A ground-state bootstrap for a spin-½ chain with XZ, X and Z terms

Each site n ∈ ℤ has a spin ½, with Pauli matrices Xₙ, Yₙ, Zₙ, and

H = Σₙ [−XₙZₙ₊₁ − Xₙ + 0.25 Zₙ].

Without a trial state, bound ⟨YₙYₙ₊₁⟩ and the energy per site, e, in every translation-invariant ground state.

Bounds are rounded outwards (lower ones down, upper ones up). Widths and percentages come from the printed bounds.

A ground state is stationary and no local operator A can lower its energy, so ⟨[H, A]⟩ = 0 and ⟨A†[H, A]⟩ ≥ 0. Here

[H, Xₙ] = 2i(0.25Yₙ − Xₙ₋₁Yₙ),
[H, Yₙ] = 2i(−0.25Xₙ − Zₙ + Xₙ₋₁Xₙ − ZₙZₙ₊₁),
[H, Zₙ] = 2i(Yₙ + YₙZₙ₊₁).

A semidefinite program over locally translation-invariant density matrices on three spins gives only ⟨YₙYₙ₊₁⟩ ≥ −1. Each line adds one equation, or the real part of one inequality, rescaled and with its strings translated to the origin. It was picked for its gain and brevity, from up to 12 violated ones tried at that step. Its value at the previous optimum and the program's new bound follow.
- A = Z₁ + 2X₂ + iX₁Y₂: ⟨6X₁ − 3Z₁ + 16X₁Z₂ + 8Y₁Y₂ − 4Z₁X₂⟩ ≥ 8 (was −8.00), and now ⟨YₙYₙ₊₁⟩ ≥ −0.684.
- A = Y₁X₂ + iZ₁X₂: ⟨8X₁ − 3Z₁ + 6X₁Z₂⟩ ≥ 8 (was 4.65), and now ⟨YₙYₙ₊₁⟩ ≥ −0.131.
- A = Y₁X₂: ⟨X₁X₂ − Y₁Y₂ + 4Z₁X₂ − 4X₁X₂X₃⟩ = 0 (was −1.38), and now ⟨YₙYₙ₊₁⟩ ≥ −0.005.
- A = Z₁Y₂: ⟨4Y₁Y₂ − Z₁X₂ − 4Z₁Z₂ − 4Z₁Z₂Z₃⟩ = 0 (was −1.59), and now ⟨YₙYₙ₊₁⟩ ≥ 0.039.

Starting afresh from ⟨YₙYₙ₊₁⟩ ≤ 1:
- A = Y₁ + 2iZ₁ − iX₂: ⟨20X₁ − 18Z₁ + X₁X₂ + 28X₁Z₂ − 15Y₁Y₂ + 4Z₁X₂ − 4X₁X₂X₃⟩ ≥ 16 (was −15.00), and now ⟨YₙYₙ₊₁⟩ ≤ 0.609.
- A = Y₁X₂ + iZ₁X₂: ⟨8X₁ − 3Z₁ + 6X₁Z₂⟩ ≥ 8 (was 5.98), and now ⟨YₙYₙ₊₁⟩ ≤ 0.441.
- A = Z₁Y₂: ⟨4Y₁Y₂ − Z₁X₂ − 4Z₁Z₂ − 4Z₁Z₂Z₃⟩ = 0 (was 2.41), and now ⟨YₙYₙ₊₁⟩ ≤ 0.293.
- A = X₁Y₂Z₃: ⟨X₁X₂Z₃ − 4X₁Y₂Y₃ + 4X₁Z₂Z₃ − Y₁Y₂Z₃⟩ = 0 (was −1.00), and now ⟨YₙYₙ₊₁⟩ ≤ 0.269.

Starting afresh from e ≤ 1.478:
- A = Y₁Y₂ + 2iY₁Z₂ − 2Z₁Z₂: ⟨52X₁ − 27Z₁ − 24X₁X₂ + 44X₁Z₂ + 2Z₁X₂ + 8X₁Z₃ − 16X₁X₂Z₃ − 8X₁Z₂X₃⟩ ≥ 24 (was −107.80), and now e ≤ 0.045.
- A = Y₁ + 2Y₁X₂ + iZ₁X₂: ⟨8X₁ − 5Z₁ + 8X₁X₂ + 14X₁Z₂ − 2Z₁X₂ + 8X₁Z₂X₃⟩ ≥ 8 (was −9.40), and now e ≤ −0.239.
- A = X₂ + 2iY₁X₂ − 2Z₁X₂: ⟨34X₁ − 5Z₁ − 8X₁X₂ + 28X₁Z₂ − 4Z₁Z₂⟩ ≥ 32 (was −0.36), and now e ≤ −0.994.

The state may be averaged over complex conjugation and over the Pauli strings that commute with H, which settles many equations. With the remaining ones that fit the window (for single strings A within it), and the inequalities of all A on k adjacent spins, the bounds are as follows. Widths are those of e, relative to the estimate |e| ≈ 1.21831 from the trial state below.

spins | k | equations | ⟨YₙYₙ₊₁⟩ | e | width / |e| | time
3 | 2 | 7 | 0.161 to 0.189 | −1.21868 to −1.190 | 2.4% | 0.06 s
4 | 3 | 28 | 0.17352 to 0.17434 | −1.21868 to −1.21826 | 0.034% | 0.6 s
5 | 3 | 121 | 0.17366 to 0.17434 | −1.21833 to −1.21828 | 0.0041% | 2 s
6 | 3 | 496 | 0.17366 to 0.17379 | −1.21833 to −1.21831 | 0.0016% | 33 s

A matrix-product state of bond dimension 8 has ⟨YₙYₙ₊₁⟩ = 0.17376 and proves e ≤ −1.21831. On five spins:

conditions | ⟨YₙYₙ₊₁⟩
equations only | −0.446 to 0.541
equations, k = 1 | −0.316 to 0.207
equations, k = 2 | 0.1711 to 0.1749
equations, k = 3 | 0.17366 to 0.17434
e ≤ −1.21831 only | 0.1702 to 0.1772
equations, k = 3, e ≤ −1.21831 | 0.17366 to 0.17408

The interval from commutators, of width 0.00068, is 10 times narrower than the one from the trial energy, of width 0.0070. Without a trial state, the best bounds are 0.17366 ≤ ⟨YₙYₙ₊₁⟩ ≤ 0.17379 and −1.21833 ≤ e ≤ −1.21831. They come from the first table's row for six spins. The programs' certificates are not printed.